Exactly solvable pieces for the spin-3/2 Heisenberg model on a bond-depleted simple cubic lattice, J = (1, −1, 1)

Spins 3/2 sit on an infinite simple cubic lattice with 1/6 of its bonds removed. Its 3D cell has four sites (A1, A2, B1, B2), and A2(1,0,0) is A2 shifted by (1,0,0) cells. Each cell's ten bonds form three symmetry classes:
class 1, J₁ = 1: A1–A2, A1–A2(1,0,0), A1–A2(0,−1,0), A1–A2(1,−1,0) (making sheets)
class 2, J₂ = −1: B1–B2, B1–B2(1,0,0) (making chains)
class 3, J₃ = 1: A1–B1, A1–B2(0,−1,−1), A2–B1(−1,0,−1), A2–B2 (making chains)
H = Σ J Sᵢ·Sⱼ counts each bond once, with ħ = 1. Bound the ground-state energy per site, e.

Decimal bounds are rounded outwards (lower ones down, upper ones up). Gaps and percentages come from the printed numbers.

Let cₖ be the mean of ⟨S·S⟩ over class k. The classes have 1, 1/2 and 1 bonds per site, so e = c₁ − (1/2)c₂ + c₃. An operator inequality on a small piece, averaged over its symmetry copies, constrains c₁, c₂ and c₃ in any state. Minimizing e under such constraints gives a lower bound. A piece's sites are numbered as listed, and a sum of spins shares its letter with its quantum number.

Single bonds allow −15/4 ≤ c₁, c₂, c₃ ≤ 9/4, so e ≥ −69/8, with the optimum c = (−15/4, 9/4, −15/4).

Stars.
(a) On the four-arm star {A1, A2, B1, A2(1,0,0), B2(0,−1,−1)}, K = S₂+S₃+S₄+S₅ and T = S₁+K give S₁·K = (1/2)T(T+1) − (1/2)K(K+1) − 15/8, with minimum −21/2 at (K, T) = (6, 9/2) (next −9 at (5, 7/2), then −15/2 at (4, 5/2)). Its bonds 1–2, 1–4 (class 1) and 1–3, 1–5 (class 3) give 2c₁ + 2c₃ ≥ −21/2, which the last optimum's −15 violates.
By c₂ ≤ 9/4 and (a), e = (1/2)(−c₂) + (1/2)(2c₁ + 2c₃) ≥ −9/8 − 21/4 = −51/8, now at c = (−9/4, 9/4, −3).

Complete multipartite pieces.
(b) On the square {A1, A1(1,0,0), A2(1,0,0), A2(1,−1,0)} (opposite corners first), K = S₁+S₂, L = S₃+S₄ and T = K+L give K·L = (1/2)T(T+1) − (1/2)L(L+1) − (1/2)K(K+1), with minimum −12 at (K, L, T) = (3, 3, 0) (next −11 at (3, 3, 1)). Its four bonds of class 1 give 4c₁ ≥ −12, which the last optimum's −9 satisfies.
They gain nothing, as c = (−9/4, 9/4, −3) still satisfies both inequalities kept for these pieces. The other is c₁ + c₂ + 2c₃ ≥ −12, from equal weights on the square {A1, B2, A2, B1} (opposite corners first).

Trial states give upper bounds.
Point the spins in a plane, with A1 at 0°, A2 at 155°, B1 at 230°, B2 at 280°, and turn them by 0°, 310° and 200° per cell along the three axes. Then c₁ = (9/4)cos 155°, c₂ = (9/4)cos 50° and c₃ = (9/8)cos 125° + (9/8)cos 130°, so e ≤ −4.1307.
Put A2 down and A1, B1 and B2 up in every cell. Then 4 of 4, 0 of 2 and 2 of 4 bonds are antiparallel, so c = (−9/4, 9/4, 0) and e ≤ −27/8 = −3.375.
On each antiparallel bond, with i up and j down, now apply exp(−2iθ SˣᵢSʸⱼ), and write s = sin θ, u = cos θ. These gates commute, and a partner of spin S shortens a site's mean spin by u^(2S). Summing 2S over a site's partners gives m = 12 (A1), 18 (A2) and 3 (B1, B2). With g = uᵐ⁻¹, a gated bond's ⟨S·S⟩ is multiplied by gᵢgⱼ + s(gᵢ + gⱼ), and any other's by u^(2S) for each partner that its ends don't share:
  c₁ = −(9/4)u²⁸ − (9/4)su¹¹ − (9/4)su¹⁷
  c₂ = (9/4)u⁶
  c₃ = (9/8)u¹⁵ − (9/8)u¹⁹ − (9/8)su² − (9/8)su¹⁷
At s = 0.09, c ≈ (−2.39047, 2.19577, −0.17784) and e ≤ −3.6661.

Each row keeps the pieces above it, except in the last column. Gaps run from the exact fractions above to the −4.1307 of the coplanar state, relative to its magnitude.
pieces added | inequalities kept for these pieces (the strongest for each left side) | e ≥ | gap | e ≥ from these and single bonds
single bonds | 6 | −8.6250 | 109% | −8.6250
stars | 10 | −6.3750 | 54% | −6.3750
complete multipartite pieces | 2 | −6.3750 | 54% | −7.8750
The last column also rests on:
  for complete multipartite pieces, e = (1/2)(−c₂) + c₃ + (1/4)(4c₁) ≥ −9/8 − 15/4 − 3 = −63/8
Of the inequalities kept in all rows together, nine aren't printed above, as no bound in the table needs them.

So −6.3750 ≤ e ≤ −4.1307. The coplanar state, with c ≈ (−2.0392, 1.4463, −1.3684), leaves slack 0.8037 in c₂ ≤ 9/4 and 3.6848 in (a). Multiplied by 1/2 and 1/2, that is 18% and 82% of the gap of 2.2443. With e ≤ −4.1307, single bonds and the lettered inequalities force −3.000 ≤ c₁ ≤ 0.745; c₂ ≥ −2.239; c₃ ≤ −0.005.

Varying J₃ alone also uses:
  c₁ + 2c₃ ≥ −33/4, from equal weights on the three-arm star {A1, A2, B1, B2(0,−1,−1)}
  4c₁ ≥ −21/2, from equal weights on the four-arm star {A1, A2, A2(1,0,0), A2(0,−1,0), A2(1,−1,0)}
  4c₁ + 2c₃ ≥ −15, from equal weights on the six-arm star {A1, A2, B1, A2(1,0,0), A2(0,−1,0), A2(1,−1,0), B2(0,−1,−1)}
The bound is then a broken line:
J₃ | optimal c | e ≥
0 to 1/2 | (−21/8, 9/4, −9/4) | −15/4 − (9/4)J₃
1/2 to 2 | (−9/4, 9/4, −3) | −27/8 − 3J₃